Temple and Lehmann bounds for the log-cosh potential in the p wave

In the continuum in three dimensions, H = −∇² + V(r) (ħ = 1, mass ½), with V(r) = 3 ln(cosh(r)). Bound the lowest level E with ℓ = 1, using N-term polynomials in r times r² e^(−1.5r) or in r² times r² e^(−0.4r²) as reduced radial functions. Errors are relative to the kinetic energy.

Bounds are rounded outwards (lower ones down, upper ones up), and Temple's parameter ρ is rounded down. Errors and the gap come from the printed numbers.

Temple's bound, E ≥ ⟨H⟩ − σ²/(ρ − ⟨H⟩) with σ² = ⟨H²⟩ − ⟨H⟩², follows from (H − E)(H − ρ) ≥ 0. It needs a ρ above ⟨H⟩ and no higher than the rest of this sector's spectrum. Interval arithmetic shows V + 2/r² ≥ 15.0741 + 0.13930461/sinh²(0.27r) − 14.681331 sech²(0.27r). That Pöschl–Teller potential, a constant plus α²s(s − 1)/sinh²(αr) − α²b(b + 1) sech²(αr) with α = 0.27, s = 1.97 and b = 13.7, adds −α²(b − s − 2n)² to that constant for n nodes. It therefore has its second level at 15.0741 − (0.27·9.73)² ≈ 8.172, so take ρ = 8.1. For reference, node counting gives 5.10859709 < E < 5.10859710, with a kinetic energy near 2.19. The tables give the N-term Ritz upper bound, that state's variance and Temple bound, and Lehmann's lower bound. Brackets give errors from the middle of the node count's interval.

For u = r² e^(−1.5r), Hu/u = 6/r − 2.25 + 3 ln(cosh(r)). ⟨1/r⟩ = 3/4 = 0.75 and ⟨ln(cosh(r))⟩ ≈ 1.04514, so ⟨H⟩ ≈ 5.38542. The square is 36/r² − 27/r + 5.0625 + 9 ln²(cosh(r)) + 36 ln(cosh(r))/r − 13.5 ln(cosh(r)), so ⟨H²⟩ ≈ 27.00000 − 20.25000 + 5.06250 + 14.05624 + 20.41309 − 14.10937 ≈ 32.1725 and σ² ≈ 3.170. Temple subtracts 3.170/2.715 ≈ 1.168.
With u normalized and ru added, the matrices of 1, H and H² are S ≈ [[1, 1.66667], [1.66667, 3.33333]], H ≈ [[5.38542, 9.00394], [9.00394, 20.1698]] and G ≈ [[32.1725, 50.1604], [50.1604, 133.12]]. From the unrounded entries, Ritz's equation is λ² − 14.59454λ + 49.59355 ≈ 0. Lehmann's bound, the best Temple bound in the span, is the root below ρ of det(G − ρH − λ(H − ρS)), here λ² − 26.5503λ + 102.859 ≈ 0.
N | Ritz | its σ² | its Temple bound | Lehmann
1 | 5.386 (13%) | 3.17 | 4.21 (41%) | 4.21 (41%)
2 | 5.3851 (13%) | 3.272 | 4.17 (43%) | 4.70 (19%)
3 | 5.173 (2.9%) | 0.536 | 4.98 (5.9%) | 5.057 (2.4%)
4 | 5.120 (0.52%) | 0.348 | 5.00 (5.0%) | 5.068 (1.9%)
6 | 5.1123 (0.17%) | 0.0749 | 5.087 (0.99%) | 5.1035 (0.23%)
8 | 5.10888 (0.013%) | 0.0187 | 5.1026 (0.27%) | 5.1066 (0.091%)
At N = 8 (1.2 s), the Ritz state's innermost 1% of probability carries 82% of σ², and its outermost 1% carries 4%.

For u = r² e^(−0.4r²), Hu/u = 4 − 0.64r² + 3 ln(cosh(r)). ⟨r²⟩ = 25/8 = 3.125 and ⟨ln(cosh(r))⟩ ≈ 1.04377047, so ⟨H⟩ ≈ 5.1313114. The square is 16 − 5.12r² + 0.4096r⁴ + 9 ln²(cosh(r)) + 24 ln(cosh(r)) − 3.84r² ln(cosh(r)), so ⟨H²⟩ ≈ 16.00000 − 16.00000 + 5.60000 + 12.03258 + 25.05049 − 16.25554 ≈ 26.42753 and σ² ≈ 0.09717. Temple subtracts 0.09717/2.969 ≈ 0.03273.
Adding r²u gives S ≈ [[1, 3.125], [3.125, 13.6719]], H ≈ [[5.13131, 16.4496], [16.4496, 84.8483]] and G ≈ [[26.4275, 88.0919], [88.0919, 557.746]]. From the unrounded entries, Ritz's equation is λ² − 13.361324λ + 42.186816 ≈ 0. Lehmann's is λ² − 14.21129λ + 46.46273 ≈ 0.
N | Ritz | its σ² | its Temple bound | Lehmann
1 | 5.1314 (1.0%) | 0.0972 | 5.098 (0.48%) | 5.098 (0.48%)
2 | 5.1172 (0.39%) | 0.0556 | 5.098 (0.48%) | 5.0987 (0.45%)
3 | 5.10942 (0.038%) | 0.00821 | 5.1066 (0.091%) | 5.1072 (0.064%)
4 | 5.10879 (0.0088%) | 0.002394 | 5.10798 (0.028%) | 5.10800 (0.027%)
6 | 5.1086059 (0.00040%) | 0.0001673 | 5.108549 (0.0022%) | 5.108550 (0.0022%)
8 | 5.10859775 (0.000030%) | 0.00001663 | 5.1085921 (0.00023%) | 5.1085922 (0.00022%)
At N = 8 (1.3 s), the Ritz state's innermost 1% of probability carries 20% of σ², and its outermost 1% carries 25%. The node count's ρ = 8.22 would take Lehmann's bound to 5.1085926 (0.00021%).

With ρ = 8.1, the tables give at best 5.1085922 ≤ E ≤ 5.10859775, a gap of 0.00025%.